A donor in a square quantum well in a strong magnetic field

A unit charge sits at the origin, and the electron is kept to −0.25 < z < 0.25 by hard walls, with no image forces. In effective atomic units the nonrelativistic electron has H = ½(p + A)² − 500 − 1/r, with A = 500(−y, x, 0), so B = 1000, and the lowest Landau level is at 0. In the 3D continuum, enclose E, the second level with L_z = 0.

Bounds, including those on constants and percentages, are rounded outwards (lower ones down, upper ones up), as are the least and greatest depths. Gaps and percentages come from the printed numbers.

Binding is measured from the empty well's second level, 8π² ≈ 78.95684.

The Landau level n costs 1000n. Let Vₙ(z) be the attraction's element between levels 0 and n. A unit charge at the origin has V₀ = √500·g, with ζ = √500·|z| and g = √π exp(ζ²) erfc ζ. That peaks at √(500π) ≤ 39.7, where (Vₙ/V₀)² = 1/4, 9/64 and 25/256 for n = 1, 2, 3, and falls as 1/|z| − 0.001/|z|³. On n ≥ 1, a computed matrix norm gives 1/r ≤ 1.61n√B, so the attraction and E use at most 1.61/√1000 + 78.957/1000 ≤ 0.13 of those levels' cost. Completing the square on them puts E between the second levels of the 1D wells V₀ and
  W = V₀ + Y/0.87,  Y = Σ Vₙχₙ over all n ≥ 1.
Freezing z gives χₙ = Vₙ/(1000n), and Schur's test allows the smoothed χₙ = (1000n + ½p_z²)⁻¹Vₙ, taken on the whole line. The table's Y is summed from unrounded Vₙ.
z | axial attraction | V₀ | V₁ | V₂ | frozen Y | smoothed Y
0 | ∞ | 39.6 | 19.8 | 15 | 0.69 | 0.35
0.01 | 100 | 31.3 | 12.2 | 7.8 | 0.20 | 0.16
0.02 | 50.0 | 25.5 | 7.86 | 4.2 | 0.075 | 0.076
0.04 | 25.0 | 18.2 | 3.61 | 1.4 | 0.014 | 0.019
0.08 | 12.5 | 11.1 | 1.06 | 0.23 | 0.0011 | 0.0018
0.2 | 5.00 | 4.88 | 0.109 | 0.0068 | 1.2e-5 | 1.4e-5

The nodes of u″ = −q²u, q² = 2(depth + ε), count the levels below ε. Take ε = 69.4 with the frozen W's greatest depth in each step, and ε = 71.12 with V₀'s least. Start from u(0) = 0, by symmetry, and carry q and u′/u unrounded.
z | greatest | q | final u′/u | least | q | final u′/u
0 to 0.03 | 40.5 | 14.8 | 31.1 | 21.2 | 13.6 | 31.5
0.03 to 0.05 | 21.4 | 13.5 | 16.7 | 15.7 | 13.2 | 17.0
0.05 to 0.059 | 15.8 | 13.1 | 13.2 | 14 | 13.0 | 13.4
0.059 to 0.074 | 14.1 | 12.9 | 8.87 | 11.8 | 12.9 | 9.03
0.074 to 0.09 | 11.9 | 12.8 | 5.45 | 10 | 12.7 | 5.58
0.09 to 0.1 | 10.1 | 12.6 | 3.65 | 9.18 | 12.7 | 3.75
0.1 to 0.12 | 9.22 | 12.5 | 0.408 | 7.83 | 12.6 | 0.489
0.12 to 0.13 | 7.86 | 12.4 | −1.14 | 7.29 | 12.5 | −1.08
0.13 to 0.16 | 7.33 | 12.4 | −6.19 | 6.02 | 12.4 | −6.15
0.16 to 0.18 | 6.05 | 12.3 | −10.6 | 5.38 | 12.4 | −10.6
0.18 to 0.25 | 5.4 | 12.2 | −2.45e6 | 3.93 | 12.3 | 115000 (after a node)
With 0 and 1 nodes in z > 0, 69.4 ≤ E ≤ 71.12.

With fine steps, and χ₁ to χ_N smoothed and used in the trial f(z)(|0⟩ + Σχₙ|n⟩):
N | lower | upper | gap/binding | seconds
0 | 70.3591 | 70.3621 | 0.035% | 0.2
1 | 70.3587 | 70.3617 | 0.035% | 0.1
Relative gaps use the electron's binding energy at the best upper bound, 8.59514. The adiabatic approximation, which keeps V₀ alone, has its level between 70.3614 and 70.3621. So the fine steps account for a gap of at most 0.0082%, and that approximation misses at most 0.035% of the binding.

The adiabatic state has ⟨V₀⟩ ≈ 8.64 and √⟨z²⟩ ≈ 0.132 (uncertified), and rms distance from the axis √(2/1000) ≈ 0.0447.

Varying the lower wall's z at fixed width:
lower wall's z | lower | upper
0 | 73.3225 | 73.3242
−0.0625 | 69.1499 | 69.1551
−0.125 | 66.5144 | 66.5209
−0.1875 | 68.4740 | 68.4785
−0.25 | 70.3587 | 70.3617